Bounds on the spin states of ions of spin 1 and 3/2 joined by a ligand at 135°

The cluster has seven orbitals and nine electrons, with model parameters in eV:
- ion A: orbitals d₁ and d₂ at ε = −12; U = 8, J = 1
- ligand L: orbitals x and y at ε = −6; U = 3, J = 0.6
- ion B: orbitals d₁, d₂ and d₃ at ε = −18; U = 8, J = 1
Each atom has Σ εᵢnᵢ + U Σ nᵢ↑nᵢ↓, plus Kanamori's (U − 5J/2)nᵢnⱼ − 2J Sᵢ·Sⱼ + J(c†ᵢ↑c†ᵢ↓cⱼ↓cⱼ↑ + h.c.) for each pair of its orbitals. The hopping −t Σσ (c†ᵢσ cⱼσ + h.c.) has t = 1.11 for A(d₁)–L(x); t = −1.11 for B(d₁)–L(x); t = 0.46 for A(d₁)–L(y) and B(d₁)–L(y).

E(S) is this finite model's lowest energy with total spin S, measured from −70 eV, the rounded minimum without hopping. Which spin is lowest, and how much of the Hilbert space does a proof need?

Bounds are rounded outwards (lower ones down, upper ones up, after a tiny safety margin that can shift even round values). Unless stated otherwise, differences and percentages come from the printed numbers.

Write n(s) for an atom with n electrons and spin s. The atomic multiplets used below are
- A: 1(1/2) at −12; 2(1) at −19; 2(0) at −17; 3(1/2) at −17
- L: 2(1) at −10.8; 2(0) at −9.6 and −8.4; 3(1/2) at −12; 4(0) at −12
- B: 2(1) at −31; 3(3/2) at −39; 3(1/2) at −36; 4(1) at −37; 4(0) at −35

Sort the states of spin S into classes by the multiplet on each atom. If a state's parts have lengths xₖ, then ⟨H⟩ ≥ Σ fₖxₖ² − 2Σ τₖₗxₖxₗ, where fₖ is class k's atomic energy and τₖₗ, for l < k, is the norm of the hopping between two classes. So this comparison matrix's lowest eigenvalue bounds E(S) from below. H also conserves the parity of the electron count in each of {A(d₁), L(x), L(y), B(d₁)}, A(d₂), B(d₂) and B(d₃), so each parity sector can have its own matrix, and E(S) is at least the least of their bounds. Numerically a lowest state lies in (even, odd, odd, odd) for S = 1/2, 3/2 and 5/2. There the matrix has 19 classes for S = 1/2, 14 classes for S = 3/2 and four classes for S = 5/2, of which the table lists the main ones.

class | A L B | f | τ to earlier rows, S = 1/2 | τ to earlier rows, S = 3/2 | τ to earlier rows, S = 5/2 | x² at the bound, S = 1/2 | true weight
1 | 2(1) 4(0) 3(3/2) | 0 | – | – | – | 0.517 | 0.678
2 | 2(0) 4(0) 3(3/2) | 2 | no such state | – | no such state | – | –
3 | 2(1) 3(1/2) 4(1) | 2 | 1.20 to 1 | 1.20 to 1 | 1.20 to 1 | 0.224 | 0.150
4 | 3(1/2) 3(1/2) 3(3/2) | 2 | 1.20 to 1 | 1.20 to 1, 1.20 to 2 | 1.20 to 1 | 0.141 | 0.149
5 | 2(1) 4(0) 3(1/2) | 3 | 1.20 to 3 | 1.20 to 3 | no such state | 0.031 | 0.00007
6 | 2(0) 3(1/2) 4(1) | 4 | – | 1.20 to 2 | no such state | 0.006 | 0.0006
7 | 2(1) 3(1/2) 4(0) | 4 | 1.20 to 5 | 1.20 to 5 | no such state | 0.003 | <10⁻⁵
8 | 2(0) 4(0) 3(1/2) | 5 | 1.20 to 6 | no such state | no such state | 0.001 | 0.00004
9 | 3(1/2) 3(1/2) 3(1/2) | 5 | 1.20 to 5, 1.20 to 8 | 1.20 to 5 | no such state | 0.014 | 0.0006
10 | 3(1/2) 2(1) 4(1) | 5.2 | 1.20 to 3, 0.694 to 4, 1.04 to 6, 1.20 to 9 | 1.20 to 3, 1.20 to 4, 1.04 to 6, 0.981 to 9 | 1.20 to 3, 1.20 to 4 | 0.025 | 0.003
11 | 3(1/2) 2(0) 4(1) | 6.4 | 1.04 to 3, 0.981 to 4, 0.601 to 6, 0.694 to 9 | 1.04 to 3, 0.981 to 4, 0.601 to 6, 0.694 to 9 | no such state | 0.016 | 0.011
12 | 3(1/2) 2(0) 4(1) | 7.6 | 1.04 to 3, 0.981 to 4, 0.601 to 6, 0.694 to 9 | 1.04 to 3, 0.981 to 4, 0.601 to 6, 0.694 to 9 | no such state | 0.012 | 0.005
13 | 1(1/2) 4(0) 4(1) | 9 | 1.47 to 3, 0.850 to 6 | 1.47 to 3, 0.850 to 6 | no such state | 0.005 | 0.002
14 | 3(1/2) 4(0) 2(1) | 10 | 1.39 to 4, 0.981 to 9 | 1.39 to 4, 0.981 to 9 | no such state | 0.003 | 0.001
the rest | … | … | … | … | … | 0.002 | <0.0001

With their entries unrounded, the whole matrices' lowest eigenvalues are at least −1.419, −1.570 and −1.096. Next, keep all states below a cut in f. Alone they give an upper bound. Keeping their coupling to the rest, whose own block is replaced by floors from its comparison matrix, gives a lower bound. For S = 1/2 the cuts keep 1, 17, 109, 253 and 365 of 490 states. The last row is a verified diagonalization, and the others took 1.7 s in all.

method | E(1/2) | E(3/2) | E(5/2)
classes by charge alone | ≥ −2.099 | ≥ −2.098 | ≥ −1.133
classes by multiplet | ≥ −1.744 | ≥ −1.925 | ≥ −1.133
classes by multiplet and parity | ≥ −1.419 | ≥ −1.570 | ≥ −1.096
cut at 1 eV | [−1.419, 0.001] | [−1.570, 0.001] | [−1.096, 0.001]
cut at 3 eV | [−1.419, −0.971] | [−1.407, −0.971] | [−1.037, −0.971]
cut at 6 eV | [−1.127, −0.993] | [−1.096, −1.009] | [−1.037, −1.036]
cut at 10 eV | [−1.127, −1.111] | [−1.096, −1.085] | [−1.037, −1.036]
cut at 16 eV | [−1.127, −1.126] | [−1.096, −1.095] | [−1.037, −1.036]
all states | [−1.1266, −1.1265] | [−1.0954, −1.0953] | [−1.0365, −1.0364]

For S = 1/2 the multiplet bound in the sector shown misses the last row's upper end by 0.2925 eV, or 26% of |E(1/2)|, which measures the gain from hopping. Making the true state's couplings between classes all negative accounts for 0.1% of the unrounded slack; that part is interference around loops of classes. The ground state is a doublet, and the quartet is 31.1 to 31.3 meV higher. Given its upper bound, the rows down to the cut at 6 eV already exclude the other spins shown. Comparing the bounds by multiplet and parity with each other would wrongly favour S = 3/2. Successive intervals from S = 1/2 are in the ratio 1 : 1.89, where a Heisenberg coupling gives 1 : 5/3 and pure double exchange gives equal ones.

With every hopping scaled, the bound by multiplet and parity and a numerical eigenvector give these brackets.

factor | E(1/2) | E(3/2) | E(5/2) | width/|E(1/2)|
0.25 | [−0.0901, −0.0880] | [−0.0917, −0.0877] | [−0.08788, −0.08718] | 2.4%
0.5 | [−0.360, −0.331] | [−0.381, −0.327] | [−0.3285, −0.3203] | 8.8%
1.5 | [−3.061, −2.168] | [−3.289, −2.092] | [−2.056, −1.913] | 41%
2 | [−5.040, −3.361] | [−5.224, −3.244] | [−3.108, −2.867] | 50%